Sum-rule bounds on the π polarizability of NH₂CHCHCHO

C₃H₅NO is the planar all-trans zigzag NH₂–CH–CH–CH–O, numbered 1 to 5 in that order. Its chain bonds lie in the yz plane at ±30° to +y, with the even atoms towards +z, and all its angles are 120°. It has N1–C2 = 1.36, C2–C3 = 1.37, C3–C4 = 1.45, C4–O5 = 1.22, N–H = 1.01 and C–H = 1.09 Å. Ĥ is the Coulomb Hamiltonian of 6 π electrons (32 more are frozen) in 5 orbitals: π₁² π₂² π₃² of Hartree–Fock (RHF) in cc-pVDZ, and the 2 virtual π combinations closest to the STO-3G space. Its rounded integrals define a finite-basis problem, not the continuum one. Energies are in Eh, with totals counted from E(RHF) = −245.817 Eh. The Fock levels are π₁ −0.536 (39% on N1), π₂ −0.493 (43% on O5), π₃ −0.317 (46% on C3), π₄ 0.206 (38% on C2) and π₅ 0.378. Percentages are uncertified weights of orbitals on atoms and, below, of vectors in excitations i → a of the RHF determinant (only the largest are listed).

ψ is the lowest of 50 ¹A′ states (in Cs). An excited state n, at ω above it, has strength s = |⟨n|Y|ψ⟩|², where Y sums the electrons' coordinates. Bound α_yy = 2Σs/ω, and likewise α_zz, in atomic units, from the sums m_k = Σsωᵏ, which are expectation values in ψ, and a sharp floor under ω. Bounds are rounded outwards. Widths are taken from the printed bounds; other table entries, intermediate steps and diagnostics use unrounded values.

Y takes ψ into 49 excited ¹A′ states, as 84% π₃ → π₄. The lowest (88% π₃ → π₄) has ω ≥ Δ = 0.316. Both ψ and Δ come from an untimed diagonalization, and are then verified. The sums are m₀ = 5.50392, m₁ = 1.86963, m₂ = 0.670833 and m₃ = 0.265716. Putting every ω at Δ gives Unsöld's α_yy ≤ 2m₀/Δ = 11.008/0.316 ≈ 34.9. The mean is a₁ = m₁/m₀ = 0.33969, so by convexity α_yy ≥ 11.008/0.33969 ≈ 32.4. With the variance b₁² = m₂/m₀ − a₁² ≈ 0.00649, the worst case is a 2×2 matrix with elements a₁, b₁ and a* that has one level at Δ. That needs a* = 0.316 + 0.00649/(0.33969 − 0.316) ≈ 0.590, so α_yy ≤ 11.008/(0.33969 − 0.00649/0.5901) ≈ 33.5. From m₃ the true element is a₂ ≈ 0.7191, and 11.008/(0.33969 − 0.00649/0.7191) ≈ 33.29 is a lower bound again. In general the sums through m_2k fix k Lanczos steps, and α_yy = 2m₀/(a₁ − b₁²/(a₂ − b₂²/…)). As the derivatives of 1/ω alternate in sign, this is too low when cut off after a_k (Gauss), and too high when closed by the a* that puts a pole at Δ (Radau):
k | a_k | b_k | a* | α_yy ≥ | ≤ | width/middle
1 | 0.3397 | 0.08058 | 0.5901 | 32.4 | 33.5 | 3.3%
2 | 0.7191 | 0.2684 | 0.8743 | 33.29 | 33.41 | 0.36%
3 | 1.064 | 0.2896 | 0.7584 | 33.385 | 33.398 | 0.039%
4 | 1.148 | 0.3910 | 0.7084 | 33.3928 | 33.3949 | 0.0063%

The 4 steps take 0.4 ms. At k = 2, Gauss puts the rounded strengths 5.285 at 0.323 and 0.219 at 0.736, and Radau 4.975 at 0.316, 0.505 at 0.538 and 0.024 at 1.079. The uncertified spectrum's main lines are 4.91 at 0.316 (88% π₃ → π₄), 0.127 at 0.373 (19% π₂ → π₄) and 0.261 at 0.568 (48% π₂ → π₅). Radau's pole at Δ gives 94% of its bound, and the real level 93% of α_yy. The upper side has 12% of the unrounded slack. The oscillator strengths sum to 2m₁ = 3.74, against 6 active electrons.

Z takes ψ into 49 excited ¹A′ states, as 41% π₁ → π₅, 27% π₂ → π₄ and 11% π₃ → π₅. The lowest (88% π₃ → π₄) has ω ≥ Δ = 0.316. Here m₀ = 1.134, so α_zz ≤ 2.268/0.316 ≈ 7.18, and then:
k | a_k | b_k | a* | α_zz ≥ | ≤ | width/middle
1 | 0.5606 | 0.1181 | 0.3730 | 4.04 | 4.34 | 7.2%
2 | 0.6911 | 0.3111 | 0.6203 | 4.197 | 4.244 | 1.1%
3 | 0.9623 | 0.3530 | 0.6802 | 4.2243 | 4.2322 | 0.19%

By each table's last row, the difference α_yy − α_zz lies in [29.1606, 29.1706], and its sign is settled at k = 1. At a frequency ν < 0.316, 2/ω becomes 1/(ω − ν) + 1/(ω + ν). At k = 4, the ν² coefficient of α_yy lies in [320.64, 320.92], and α_yy(ν) in:
ν | k = 1 | k = 2 | k = 4
0.095 | [35.1, 36.8] | [36.39, 36.60] | [36.5684, 36.5740]
0.19 | [47.1, 51.8] | [50.58, 51.51] | [51.358, 51.409]
0.28 | [101, 152] | [131, 150] | [145.6, 148.1]

Changing C2–C3 from 1.37 Å, with new orbitals:
C2–C3 | Δ | m₀ | a₁ | b₁ | α_yy at k = 1 | at k = 4
1.20 Å | 0.358 | 4.740 | 0.3872 | 0.0797 | [24.48, 25.21] | [25.1045, 25.1064]
1.50 Å | 0.278 | 6.150 | 0.3081 | 0.0893 | [39.9, 42.0] | [41.7570, 41.7613]
1.60 Å | 0.249 | 6.709 | 0.2854 | 0.0973 | [47.0, 50.3] | [50.0547, 50.0609]

So α_yy rises at each step from 1.20 Å to 1.60 Å.